Quantum Max Cut on a graph with 12 vertices and 18 edges

On 12 qubits, hᵢⱼ = (1 − SWAPᵢⱼ)/2 projects on a singlet. Bound the top eigenvalue λ of Σ hᵢⱼ over the 18 edges 1–2, 1–11, 2–3, 2–5, 3–4, 3–11, 4–5, 5–6, 5–7, 6–7, 6–8, 7–8, 8–9, 9–10, 9–12, 10–11, 10–12, 11–12.

Bounds are rounded outwards (lower ones down, upper ones up). Percentages come from the printed bounds, and the share of λ that the matching achieves is rounded down.

Any state's score bounds λ from below. A maximum cut, {1,3,5,8,10,12} | {2,4,6,7,9,11}, misses 6–7, 10–12, and scores 16/2 as a product state. Singlets on the matching 1–2, 3–4, 5–7, 6–8, 9–12, 10–11 leave 1/4 on the other edges, and score 6 + 12/4 = 9.

From above, a star of d edges has Σh ≤ (d+1)/2, so the positive parts of 2⟨h⟩ − 1 form a fractional matching. Its dual, yᵢ + yⱼ ≥ 1 with y = 1/2 on every vertex, gives λ ≤ (18 + 6)/2 = 12.

Squares of Hermitian operators are nonnegative, and expand by h² = h and {hᵢⱼ, hᵢₖ} = (hᵢⱼ + hᵢₖ − hⱼₖ)/2. Images are under the 8 symmetries generated by (10 12), (6 7) and (1 4)(2 3)(5 11)(6 10)(7 12)(8 9).
  (4 − 3h₁,₂ − 2h₁,₁₁)² = 16 − 12h₁,₂ − 9h₁,₁₁ − 3h₂,₁₁, weight 16, 2 images
  (7 − 5h₁,₂ − 3h₂,₃ − 2h₂,₅)² = 49 − 32.5h₁,₂ − 22.5h₂,₃ − 16h₂,₅ − 7.5h₁,₃ − 5h₁,₅ − 3h₃,₅, weight 17, 2 images
  (2 − (h₆,₈ + h₇,₈ + h₈,₉))² = 4 − 2(h₆,₈ + h₇,₈ + h₈,₉) − 0.5(h₆,₇ + h₆,₉ + h₇,₉), weight 189, 2 images
  (9 − 4(h₁,₁₁ + h₁₀,₁₁ + h₁₁,₁₂) − 3h₃,₁₁)² = 81 − 34(h₁,₁₁ + h₁₀,₁₁ + h₁₁,₁₂) − 27h₃,₁₁ − 6(h₁,₃ + h₃,₁₀ + h₃,₁₂) − 8(h₁,₁₀ + h₁,₁₂ + h₁₀,₁₂), weight 18, 2 images
  (3 − 2(h₅,₆ + h₅,₇ + h₆,₇))² = 9 − 6(h₅,₆ + h₅,₇ + h₆,₇), weight 24, 2 images
  (3 − 2(h₆,₇ + h₆,₈ + h₇,₈))² = 9 − 6(h₆,₇ + h₆,₈ + h₇,₈), weight 63, 2 images
The weighted sum is ≥ 0, with constant 2×16×16 + 2×17×49 + 2×189×4 + 2×18×81 + 2×24×9 + 2×63×9 = 8172. Dropping non-edges, each coefficient of −h should reach 756:
  1–2, 3–4: 16×12 + 17×32.5 = 744.5, short by 11.5 each
  1–11, 4–5: 16×9 + 18×34 = 756
  2–3: 2×17×22.5 = 765
  2–5, 3–11: 17×16 + 18×27 = 758
  5–6, 5–7, 10–11, 11–12: 18×34 + 24×6 = 756
  6–7, 10–12: 189×0.5 + 18×8 + 24×6 + 63×6 = 760.5
  6–8, 7–8, 9–10, 9–12: 189×2 + 63×6 = 756
  8–9: 2×189×2 = 756
Since h ≤ 1, λ ≤ (8172 + 23)/756 < 10.8400.

Diagonalization certifies 10.30014 ≤ λ ≤ 10.30015. Measured from the lower end, the stars are 17% off and these squares 5.2%. At level k of a hierarchy, a semidefinite program finds the best sum of squares of degree-k polynomials in Paulis or swaps:
  Pauli level 1 (26 moments): λ ≤ 15.0001, 46% off
  swap level 1 (430 moments, 0.1 s): λ ≤ 10.4053, 1.0% off
  Pauli level 2 (430 moments, 0.3 s): λ ≤ 10.3446, 0.43% off
  swap level 1 plus products of two edges (1387 moments, 3 s): λ ≤ 10.30026, 0.0012% off

Uncertified ⟨h⟩ at swap level 1 (in brackets, the top eigenstate), for one edge of each symmetry class: 0.78 (0.78) on 1–2, 0.59 (0.57) on 1–11, 0.60 (0.60) on 2–3, 0.53 (0.52) on 2–5, 0.62 (0.65) on 5–6, 0.13 (0.00) on 6–7, 0.66 (0.72) on 6–8, 0.58 (0.49) on 8–9.

Total spin 6 scores 0. For each lower total spin S, the top eigenvalue, and its bound from swap level 1 with ⟨hS²⟩ = S(S+1)⟨h⟩ imposed:
  S = 5, irrep [11,1], dimension 12 − 1 = 11: 2.954; bound 2.990
  S = 4, irrep [10,2], dimension 66 − 12 = 54: 5.608; bound 5.784
  S = 3, irrep [9,3], dimension 220 − 66 = 154: 7.717; bound 7.972
  S = 2, irrep [8,4], dimension 495 − 220 = 275: 9.072; bound 9.396
  S = 1, irrep [7,5], dimension 792 − 495 = 297: 9.945; bound 10.203
  S = 0, irrep [6,6], dimension 924 − 792 = 132: 10.300; bound 10.400
Only S = 0 has a bound reaching λ.

By the printed squares alone, the matching achieves 9/10.8400 ≥ 83.0% of λ.